Cutting a 16-site piece of the square lattice into fragments: lower bounds in the extended Hubbard model

The sites, with one orbital each, lie on a square grid:

 1   2   3
 4       5   6   7   8   9
10  11  12  13  14  15  16

The 20 nearest-neighbour bonds are 1–2–3, 5–6–7–8–9, 10–11–…–16, 1–4, 3–5, 4–10, 5–12, 6–13, 7–14, 8–15 and 9–16. The Hamiltonian is H = −t Σ hᵢⱼ + U Σ nᵢ↑nᵢ↓ + V Σ (nᵢ − 1)(nⱼ − 1), where hᵢⱼ = Σσ (c†ᵢσ cⱼσ + h.c.) hops along a bond. Here t = 1, U = 8 and V = 2 on the bonds, so energies are in units of t.

We bound E₀, the lowest energy of this finite lattice model with 16 electrons, using interacting pieces of at most six sites.

Bounds are rounded outwards (lower ones down, upper ones up). Gaps and percentages come from the printed numbers.

From above, the best determinant found, which breaks spin symmetry with |n↑ − n↓| up to 0.91, gives −6.169 and a matrix-product state of bond dimension 200 gives E₀ ≤ −7.536, with a hopping energy of −13.3. For a lower bound, put xᵢ = nᵢ − 1 and qᵢ = xᵢ²/2. Since Σxᵢ = 0, the on-site terms equal 8Σqᵢ. If H is cut into pieces, E₀ is at least the sum of their lowest eigenvalues, each taken over all electron numbers N and spins S (Anderson's bound).

Start with the stars (a site and its neighbours). Each term is shared equally among those of the 16 pieces that contain it. Like pieces share a row.

piece | how many | N, S | energy ≥
−(1/2)(h₁₂ + h₂₃) + (8/3)(q₁ + q₂ + q₃) + x₁x₂ + x₂x₃ | 4 | 3, 1/2 | −0.6821
−(1/2)(h₂₃ + h₃₅) + (8/3)(q₂ + q₃) + 2q₅ + x₂x₃ + x₃x₅ | 4 | 3, 1/2 | −0.7316
−(1/2)(h₃₅ + h₅₆ + h₅,₁₂) + (8/3)q₃ + 2(q₅ + q₆ + q₁₂) + x₃x₅ + x₅x₆ + x₅x₁₂ | 4 | 4, 1 | −1.0729
−(1/2)(h₅₆ + h₆₇ + h₆,₁₃) + 2(q₅ + q₆ + q₇ + q₁₃) + x₅x₆ + x₆x₇ + x₆x₁₃ | 4 | 4, 1 | −1.1150

So E₀ ≥ −4×0.6821 − 4×0.7316 − 4×1.0729 − 4×1.1150 = −14.4064. The pieces' ground states disagree: ⟨h₃₅⟩ is 0.87 in {3, 5, 6, 12} but 1.29 in {2, 3, 5} (the symmetry-averaged trial state has 0.71), and ⟨q₆⟩ is 0.074 in {6, 7, 8, 14} but 0.184 in {5, 6, 7, 13} (the trial state has 0.062). Moving a little of a term to the piece where it contributes the higher energy raises the sum.

The next table tunes the shares, then adds a free-electron piece that spans the whole graph (its minimum is −Σ|one-electron levels|), and then lets overlapping pieces trade terms Sᵢ·Sⱼ, xᵢxⱼ and longer hops that cancel in the sum. A piece that lies inside a larger one is dropped. A linking piece is a bond that those rings miss, with its neighbours if that makes at most six.

pieces | how many | sites in each | equal | tuned | free piece | trades | gap/hopping energy | seconds
bonds | 20 | 2 | −30.13 | −29.77 | −18.88 | −18.88 | 85% | 1.3
stars | 16 | 3–4 | −14.41 | −10.46 | −10.46 | −10.41 | 22% | 2.1
connected triples | 32 | 3 | −17.02 | −13.73 | −13.03 | −13.01 | 41% | 4.2
squares with linking pieces | 11 | 4–5 | −14.19 | −11.67 | −11.52 | −11.38 | 29% | 3.4
connected sets of four | 50 | 4 | −15.83 | −9.88 | −9.88 | −9.63 | 16% | 28
fused squares (joined in pairs where they share a bond) with linking pieces | 10 | 4–6 | −11.53 | −8.91 | −8.91 | −8.77 | 9.3% | 14
bonds with all their neighbours | 17 | 4–6 | −12.28 | −8.88 | −8.88 | −8.70 | 8.8% | 44

For the bonds with all their neighbours, the three steps remove 72%, 0% and 4% of the equal shares' gap. The stars end above the squares with linking pieces, although the latter have up to five sites.

Here is a whole certificate on the fused squares with linking pieces, with the shares from the column “tuned” rounded. Copies are images under the twofold symmetry of H. A piece's slack is its mean in the symmetry-averaged trial state less its bound.

piece | copies | N, S | energy ≥ | slack
−0.55h₁₂ − 0.3h₁₄ − 0.25h₂₃ + 4q₁ + 3.9q₂ + 0.05q₃ + 0.45q₄ + 1.2x₁x₂ + 0.6x₁x₄ + 0.35x₂x₃ | 2 | 4, 0 | −0.567 | 0.086
−0.25h₁₂ − 0.4h₂₃ − 0.1h₃₅ + 0.4q₁ + 3.3q₂ + 2.25q₃ − 0.05q₅ + 0.35x₁x₂ + 0.65x₂x₃ + 0.45x₃x₅ | 2 | 3, 1/2 or 5, 1/2 | −0.374 | 0.056
−0.2(h₁₂ + h₄,₁₀) − 0.4h₁₄ + 3.15(q₁ + q₄) + 0.2(q₂ + q₁₀) + 0.45(x₁x₂ + x₄x₁₀) + 0.8x₁x₄ | 1 | 4, 0 | −0.378 | 0.055
−0.35(h₂₃ + h₅,₁₂) − 0.9h₃₅ − 0.45h₅₆ + 0.6q₂ + 5.7q₃ + 7q₅ + 0.4q₆ + 0.15q₁₂ + x₂x₃ + 1.55x₃x₅ + 1.15(x₅x₆ + x₅x₁₂) | 2 | 5, 1/2 | −0.956 | 0.195
−0.55(h₅₆ + h₁₂,₁₃) − 0.3h₅,₁₂ − 0.4(h₆₇ + h₁₃,₁₄) − 0.85h₆,₁₃ − 0.1h₇,₁₄ + 0.9(q₅ + q₁₂) + 6.85(q₆ + q₁₃) + 0.65(q₇ + q₁₄) + 0.85(x₅x₆ + x₁₂x₁₃) − 0.3x₅x₁₂ + 1.2(x₆x₇ + x₁₃x₁₄) + 2x₆x₁₃ | 1 | 6, 0 | −1.331 | 0.282
−0.6(h₆₇ + h₁₃,₁₄) − 0.15h₆,₁₃ − 0.5(h₇₈ + h₁₄,₁₅) − 0.85h₇,₁₄ − 0.1h₈,₁₅ + 0.75(q₆ + q₁₃) + 7.6(q₇ + q₁₄) + q₈ + q₁₅ + 0.8(x₆x₇ + x₁₃x₁₄) + 1.4(x₇x₈ + x₁₄x₁₅) + 2x₇x₁₄ + 0.05x₈x₁₅ | 1 | 6, 0 | −1.388 | 0.295
−0.5(h₇₈ + h₁₄,₁₅) − 0.05h₇,₁₄ − (h₈₉ + h₉,₁₆ + h₁₅,₁₆) − 0.9h₈,₁₅ − 0.25(q₇ + q₁₄) + 7(q₈ + q₁₅) + 8(q₉ + q₁₆) + 0.6(x₇x₈ + x₁₄x₁₅) + 2(x₈x₉ + x₉x₁₆ + x₁₅x₁₆) + 1.95x₈x₁₅ | 1 | 6, 0 | −2.079 | 0.125

So E₀ ≥ −2×0.567 − 2×0.374 − 0.378 − 2×0.956 − 1.331 − 1.388 − 2.079 = −8.970. The slacks of all copies add up to 1.431, which is this certificate's gap up to rounding, and 27% of that lies in the piece on {2, 3, 5, 6, 12} and its image. The best entry in the table of all the cuts gives −8.70 ≤ E₀ ≤ −7.536.